Sturmian bounds for Li₂H₃⁸⁺ as a piece of the diamond lattice

Nuclei 1–5, of charges 1, 3, 1, 3, 1, are fixed at (0,0,0), (1,1,1), (2,2,0), (3,3,1) and (4,4,0), in units of 0.5/√3. An electron in ℝ³, at distances r₁, …, r₅ from them, has H = −½Δ − 1/r₁ − 3/r₂ − 1/r₃ − 3/r₄ − 1/r₅ in atomic units. We enclose its ground energy E.

Bounds are rounded outwards (lower ones down, upper ones up), and the ratios Mv/v up for E's lower bound and down for its upper one. Gaps and percentages of −E come from the printed bounds.

The point group C₂v makes the sites within {1,5} and {2,4} equivalent. The table gives the distances Rᵢⱼ, the potential of the other charges Zⱼ, and ⟨H⟩ (rounded up) in each nucleus's own 1s orbital. Distances, overlaps and matrices are shown rounded, but used unrounded.
site | to 1 | to 2 | to 3 | to 4 | to 5 | Σ Zⱼ/Rᵢⱼ | 1s energy
1 | 0 | 0.5 | 0.816 | 1.26 | 1.63 | 10.2 | −6.47
2 | 0.5 | 0 | 0.5 | 0.816 | 1.26 | 8.47 | −12.3
3 | 0.816 | 0.5 | 0 | 0.5 | 0.816 | 14.4 | −7.45
Site 2 gives E ≤ −12.3, and merging all 9 units of charge gives E ≥ −40.5.

In the inner product of −½Δ + k²/2, k/rᵢ = Σₙ Pᵢₙ/n, where Pᵢₙ projects on the n² Sturmians of shell n about site i (hydrogen orbitals, all with exponent k). So H ≥ −k²/2 exactly when K = Σ ZᵢPᵢₙ/n is at most k (Birman–Schwinger). Past shell N, replacing 1/n by 1/(N+1) raises K and gives a lower bound on E, while replacing it by 0 gives an upper bound. As Σₙ Pᵢₙ = 1, either leaves a finite matrix.

For N = 1, K ≤ 4.5 + ½Σ ZᵢPᵢ₁, and that sum's nonzero eigenvalues are those of Mᵢⱼ = S(Rᵢⱼ)Zⱼ, with the overlap S(R) = (1+kR)e^(−kR). For a positive v, the top one lies between the least and greatest (Mv)ᵢ/vᵢ (Collatz–Wielandt). At k = 6.2, S(0.5) = 0.185, S(0.816) = 0.038, S(1.26) = 0.0036 and the rest are under 0.0005. Here are M, with its columns summed over equivalent sites, and a v:
M | 1,5 | 2,4 | 3 | v | Mv/v
1 | 1.000 | 0.565 | 0.038 | 1 | 2.169
2 | 0.188 | 3.115 | 0.185 | 2 | 3.302
3 | 0.077 | 1.108 | 1 | 1 | 3.294
So K ≤ 4.5 + 3.302/2 ≤ 6.2, and E ≥ −19.22.
For the upper bound, K ≥ Σ ZᵢPᵢ₁. At k = 4, S(0.5) = 0.406, S(0.816) = 0.163, S(1.26) = 0.039 and S(1.63) = 0.011. Here are M, with its columns summed over equivalent sites, and a v:
M | 1,5 | 2,4 | 3 | v | Mv/v
1 | 1.011 | 1.336 | 0.163 | 3 | 4.453
2 | 0.445 | 3.488 | 0.406 | 7 | 4.027
3 | 0.326 | 2.436 | 1 | 6 | 4.004
So K reaches 4.004 ≥ 4, and E ≤ −8.

More shells, with k tuned, give these bounds in interval arithmetic. Only functions invariant under C₂v are needed, as the ground state is positive.
N | functions | tail 9/(N+1) | lower | upper | gap/(−E) | time
1 | 3 | 9/2 | −18.9 | −8.1 | 78% | 20 ms
2 | 11 | 3 | −15.0 | −11.0 | 29% | 10 ms
3 | 27 | 9/4 | −14.2 | −12.8 | 10% | 20 ms
4 | 53 | 9/5 | −13.97 | −13.39 | 4.2% | 20 ms
6 | 146 | 9/7 | −13.85 | −13.67 | 1.3% | 40 ms
8 | 310 | 1 | −13.814 | −13.735 | 0.57% | 0.1 s
12 | 931 | 9/13 | −13.796 | −13.769 | 0.20% | 1.2 s
15 | 1732 | 9/16 | −13.792 | −13.776 | 0.12% | 2.9 s
From N = 8 to 15 the gap falls like N^−2.5. The upper bound passes site 2's −12.3 by N = 3. An uncertified Ritz calculation in 269 Gaussians gives −13.785.

A cut only misprices the weight beyond it. Here, uncertified, are the N = 15 trial state's weights ⟨Pᵢₙ⟩ in percent, the Gaussians' ⟨1/rᵢ⟩ = −∂E/∂Zᵢ, and the same derivative of the N = 2 lower bound.
site | n=1 | 2 | 3 | 4 | 5 | n>5 | ⟨1/rᵢ⟩ | at N=2
1 | 5.6 | 22.6 | 31.3 | 19.3 | 9.1 | 12.1 | 1.30 | 1.72
2 | 43.5 | 25.9 | 17.5 | 7.0 | 2.3 | 3.8 | 2.37 | 2.94
3 | 37.3 | 43.8 | 11.3 | 3.6 | 1.4 | 2.6 | 2.35 | 2.43
So ⟨−½Δ⟩ ≈ −13.79 + 2×1.30 + 6×2.37 + 2.35 ≈ 5.4. Cutting only some sites from 8 shells to 2 drops the lower bound from −13.82 to −14.30 for {2,4} (3.5% of −E), −14.24 for {1,5} (3.0%) and −13.86 for {3} (0.29%).

Changing the charge of {2,4}, at N = 8:
charge | E
0.75 | [−4.6923, −4.6863]
1.5 | [−7.358, −7.344]
2.25 | [−10.408, −10.373]
3 | [−13.814, −13.735]
3.75 | [−17.59, −17.42]
4.5 | [−21.76, −21.45]
E is concave in it, with slope −2⟨1/r₂⟩. So the chords from 3 to 2.25 and 3.75 prove 2.2 ≤ ⟨1/r₂⟩ ≤ 2.57.